Replacing the long-range repulsion in a C₁₂H₁₂ non-Kekulé diradical with one hexagon by a short-range lower bound

The molecule is C₁₂H₁₂, with the SMILES [CH2]C(=C)C=C1C=C([CH2])C=CC1=C. Its 12 carbons, numbered in that order, have one π orbital each, and the 12 bonds are 1–2–3, 4–5–6–7–8, 9–10–11–12, 2–4, 5–11 and 7–9. The Hamiltonian is H = −t Σ hᵢⱼ + U Σ nᵢ↑nᵢ↓ + Σ Vᵢⱼ(nᵢ − 1)(nⱼ − 1), where hᵢⱼ = Σσ (c†ᵢσ cⱼσ + h.c.) hops along a bond. Here t = 2.4 eV and U = 11.13 eV. The geometry is idealized as flat, with bonds of 1.4 Å, regular rings, radial bonds from the rings and 120° angles in the chains; 1–2–4–5 and 2–4–5–11 are trans. The last sum has each pair of atoms once. At r Å apart, Vᵢⱼ is the Mataga–Nishimoto form U/(1 + Ur/14.4) rounded to 0.01 eV, which at the shortest distances gives 5.35 eV at 1.40 Å, 3.87 eV at 2.425 Å and 3.52 eV at 2.80 Å.

E₀ is the lowest energy of this finite Pariser–Parr–Pople model with 12 π electrons. How much of the repulsion can a short-range model keep, while staying below it as an operator?

Bounds are rounded outwards (lower ones down, upper ones up), and the uniform repulsion W is rounded down. Errors come from the printed numbers.

Up to one-body terms the repulsion is ½Σᵢⱼ Vᵢⱼnᵢnⱼ, with Vᵢᵢ = U. Some of its rows are:
atom 1: 11.13, 5.35, 3.87, 3.87, 2.88, 2.62, 2.09, 1.87, 1.87, 1.95, 2.34, 2.27
atom 2: 5.35, 11.13, 5.35, 5.35, 3.87, 3.52, 2.62, 2.27, 2.27, 2.34, 2.88, 2.62
atom 3: 3.87, 5.35, 11.13, 3.87, 3.52, 3.87, 2.88, 2.62, 2.34, 2.27, 2.62, 2.27
atom 4: 3.87, 5.35, 3.87, 11.13, 5.35, 3.87, 2.88, 2.34, 2.62, 2.88, 3.87, 3.52
atom 5: 2.88, 3.87, 3.52, 5.35, 11.13, 5.35, 3.87, 2.88, 3.52, 3.87, 5.35, 3.87
atom 6: 2.62, 3.52, 3.87, 3.87, 5.35, 11.13, 5.35, 3.87, 3.87, 3.52, 3.87, 2.88

Put xᵢ = nᵢ − 1, so that Σxᵢ = 0; all eigenvalues below are on such neutral vectors. If V − W is positive semidefinite on them, dropping ½x·(V − W)x can only lower the energy. This is Onsager's argument, and it leaves the repulsion W and a one-body potential. The simpler model's ground state, tried in the full H, also gives an upper bound. A uniform on-site W can be as large as V's least eigenvalue, 4.495 eV, whose charge pattern is (0.04, −0.16, 0.02, 0.26, −0.51, 0.35, −0.35, 0.08, 0.27, −0.29, 0.46, −0.16). With W = 4.49 eV, the dropped term's mean in H's numerical ground state is spread over V's eigenvectors as follows.

eigenvalue v | ⟨x²⟩ along it | ½(v − 4.49)⟨x²⟩
4.495 | 0.5597 | 0.001
4.799 | 0.4834 | 0.075
5.073 | 0.4493 | 0.131
5.258 | 0.4554 | 0.175
6.041 | 0.3766 | 0.292
6.550 | 0.2492 | 0.257
7.177 | 0.1932 | 0.260
7.789 | 0.1766 | 0.291
9.036 | 0.1383 | 0.314
12.336 | 0.1024 | 0.402
15.781 | 0.0418 | 0.236

A small semidefinite program then chooses, for each of three ranges, a W that is positive semidefinite on neutral vectors and makes that mean nearly least, and V − W ⪰ 0 is checked exactly after rounding. The longest-ranged W is not shown. The table has each entry where some W isn't 0.

atom or pair | V | W on-site | W up to one bond
1 | 11.13 | 6.95 | 7.00
2 | 11.13 | 3.72 | 6.36
3 | 11.13 | 6.28 | 6.58
4 | 11.13 | 5.15 | 6.17
5 | 11.13 | 4.14 | 5.66
6 | 11.13 | 5.06 | 5.76
7 | 11.13 | 3.55 | 5.89
8 | 11.13 | 6.99 | 6.61
9 | 11.13 | 5.04 | 6.62
10 | 11.13 | 5.11 | 6.38
11 | 11.13 | 3.54 | 5.57
12 | 11.13 | 6.59 | 6.45
1–2 | 5.35 | 0 | 1.10
2–3 | 5.35 | 0 | 1.02
2–4 | 5.35 | 0 | 0.84
4–5 | 5.35 | 0 | 0.69
5–6 | 5.35 | 0 | 0.51
5–11 | 5.35 | 0 | 0.64
6–7 | 5.35 | 0 | 0.74
7–8 | 5.35 | 0 | 0.75
7–9 | 5.35 | 0 | 0.76
9–10 | 5.35 | 0 | 1.19
10–11 | 5.35 | 0 | 0.59
11–12 | 5.35 | 0 | 0.51

Each interacting model's energy is certified by Barta's inequality in Lieb's cone of spin-reflection-positive states, in about 15 s. The best determinant found, with Sᶻ = 1, gives −18.803 eV, which is 1.799 eV above the last row's upper bound. Errors are measured from that bound, as shares of this correlation energy.

W | largest eigenvalue of V − W | dropped term's mean in H's state | Σ⟨nᵢ↑nᵢ↓⟩ in the simpler model | E₀ ≥ | E₀ ≤ | lower bound's error
none (Hartree) | 15.78 | 9.676 | degenerate | −33.866 | – | 737%
uniform on-site | 11.29 | 2.434 | 1.91 | −23.377 | −20.186 | 154%
on-site | 10.71 | 1.801 | 1.79 | −22.627 | −20.338 | 113%
up to one bond | 7.72 | 0.848 | 1.71 | −21.516 | −20.527 | 51%
up to two bonds | 4.59 | 0.411 | 1.66 | −21.029 | −20.585 | 24%
all of V | 0.00 | 0.000 | 1.61 | −20.603 | −20.602 | –

Cutting V off in the fluctuations x, while keeping the one-body potential, isn't safe. Taking U alone or U and the bonds' Vᵢⱼ as W leaves least eigenvalues of −6.64 and −8.69 eV in V − W, and gives energies of about −14.185 and −20.651 eV, the first of which is above E₀.